Cutting a 12-site piece of the triangular lattice into fragments: lower bounds in the Hubbard model

The sites, with one orbital each, lie on a triangular grid:

 1   2   3   4   5   6
   7   8   9  10  11  12

The 21 nearest-neighbour bonds are 1–2–3–4–5–6, 7–8–9–10–11–12, 1–7, 2–7, 2–8, 3–8, 3–9, 4–9, 4–10, 5–10, 5–11, 6–11 and 6–12. The Hamiltonian is H = −t Σ hᵢⱼ + Σ εᵢnᵢ + U Σ nᵢ↑nᵢ↓, where hᵢⱼ = Σσ (c†ᵢσ cⱼσ + h.c.) hops along a bond. Here t = 1 and U = 12, so energies are in units of t. The site energy εᵢ is 3 on sites 2 and 11, and 0 elsewhere.

We bound E₀, the lowest energy of this finite lattice model with 13 electrons, using interacting pieces of at most five sites.

Bounds are rounded outwards (lower ones down, upper ones up). Gaps and percentages come from the printed numbers.

From above, the best determinant found, with Sᶻ = 3/2, gives 13.274 and a Lanczos vector of spin 1/2 over 731,808 determinants gives E₀ ≤ 12.182, with a hopping energy of −8.44. For a lower bound, put xᵢ = nᵢ − 1 and qᵢ = xᵢ²/2. Since Σxᵢ = 1, the on-site terms equal 12Σqᵢ + 3x₂ + 3x₁₁ + 12, and any multiple μ(Σxᵢ − 1) can be subtracted. If H is cut into pieces, E₀ is at least the sum of their lowest eigenvalues, each taken over all electron numbers N and spins S (Anderson's bound).

Start with the triangles. Each term is shared equally among those of the 10 pieces that contain it. Here μ = 4.8, which leaves a constant of 16.8. Like pieces share a row.

piece | how many | N, S | energy ≥
−(h₁₂ + h₁₇) − 0.5h₂₇ + 12q₁ + 4q₂ + 6q₇ − 4.8x₁ − 0.6x₂ − 2.4x₇ | 2 | 3, 1/2 | −0.824
−h₂₃ − 0.5(h₂₈ + h₃₈) + 4(q₂ + q₃ + q₈) − 0.6x₂ − 1.6(x₃ + x₈) | 2 | 3, 1/2 | −0.998
−0.5(h₂₇ + h₂₈) − h₇₈ + 4(q₂ + q₈) + 6q₇ − 0.6x₂ − 2.4x₇ − 1.6x₈ | 2 | 3, 1/2 | −0.808
−h₃₄ − 0.5(h₃₉ + h₄₉) + 4(q₃ + q₄ + q₉) − 1.6(x₃ + x₄ + x₉) | 4 | 4, 1 | −0.967

So E₀ ≥ 16.8 − 2×0.824 − 2×0.998 − 2×0.808 − 4×0.967 = 7.672. The pieces' ground states disagree: ⟨h₃₈⟩ is 0.24 in {2, 3, 8} but 0.58 in {3, 8, 9} (the symmetry-averaged trial state has 0.34), and ⟨q₅⟩ is 0.019 in {5, 10, 11} but 0.197 in {4, 5, 10} (the trial state has 0.073). Moving a little of a term to the piece where it contributes the higher energy raises the sum.

The next table tunes the shares, then adds a free-electron piece that spans the whole graph (its minimum is −Σ|one-electron levels|), and then lets overlapping pieces trade terms Sᵢ·Sⱼ, xᵢxⱼ and longer hops that cancel in the sum. Each entry has its own tuned μ. A piece that lies inside a larger one is dropped.

pieces | how many | sites in each | equal | tuned | free piece | trades | gap/hopping energy | seconds
bonds | 21 | 2 | −2.71 | −2.24 | 3.77 | 3.77 | 100% | 1.1
stars (a site and its neighbours) | 8 | 5 | 10.51 | 11.17 | 11.17 | 11.25 | 11% | 3.6
connected triples | 36 | 3 | 5.63 | 9.24 | 9.24 | 9.30 | 34% | 5.1
triangles | 10 | 3 | 7.70 | 9.17 | 9.17 | 9.22 | 35% | 0.8
connected sets of four | 60 | 4 | 6.38 | 10.37 | 10.37 | 10.53 | 20% | 33
fused triangles (joined in pairs where they share a bond) | 9 | 4 | 9.63 | 9.97 | 9.97 | 10.03 | 25% | 1.0

For the stars, the three steps remove 39%, 0% and 5% of the equal shares' gap.

Here is a whole certificate on the stars, with the shares from the column “tuned” rounded. Here μ = 3.79, which leaves a constant of 15.79. Copies are images under the symmetry (1↔12, 2↔11, 3↔10, 4↔9, 5↔8, 6↔7). A piece's slack is its mean in the symmetry-averaged trial state less its bound.

piece | copies | N, S | energy ≥ | slack
−(h₁₂ + h₁₇) − 0.74(h₂₃ + h₂₈) − 0.92h₂₇ − 0.4h₃₈ − 0.73h₇₈ + 12q₁ + 10.32q₂ + 2.91q₃ + 10.1q₇ + 4.65q₈ − 3.79x₁ − 0.78x₂ − 1.05x₃ − 3.22x₇ − 1.65x₈ | 2 | 6, 0 | −1.121 | 0.139
−0.2(h₂₃ + h₃₈) − 0.12h₂₈ − 0.24h₃₄ − 0.25h₃₉ − 0.14h₄₉ − 0.18h₈₉ + 1.08q₂ + 3.06q₃ + 1.19q₄ + 1.33q₈ + 1.44q₉ − 0.04x₂ − 1.03x₃ − 0.39x₄ − 0.37x₈ − 0.45x₉ | 2 | 6, 0 | −0.325 | 0.101
−0.06h₂₃ − 0.08h₂₇ − 0.14h₂₈ − 0.17h₃₈ − 0.12h₃₉ − 0.27h₇₈ − 0.33h₈₉ + 0.6q₂ + 0.59q₃ + 1.9q₇ + 3.35q₈ + 1.72q₉ + 0.03x₂ − 0.15x₃ − 0.57x₇ − 1.07x₈ − 0.63x₉ | 2 | 6, 0 | −0.291 | 0.088
−0.5h₃₄ − 0.24h₃₉ − 0.49h₄₅ − 0.36h₄₉ − 0.39h₄,₁₀ − 0.23h₅,₁₀ − 0.26h₉,₁₀ + 3.05q₃ + 5.77q₄ + 2.67q₅ + 1.88q₉ + 2.39q₁₀ − 0.92x₃ − 1.85x₄ − 0.7x₅ − 0.47x₉ − 0.64x₁₀ | 2 | 5, 1/2 | −0.581 | 0.186

So E₀ ≥ 15.79 − 2×1.121 − 2×0.325 − 2×0.291 − 2×0.581 = 11.154. The slacks of all copies add up to 1.028, which is this certificate's gap, and 36% of that lies in the piece on {3, 4, 5, 9, 10} and its image. The best entry in the table of all the cuts gives 11.25 ≤ E₀ ≤ 12.182.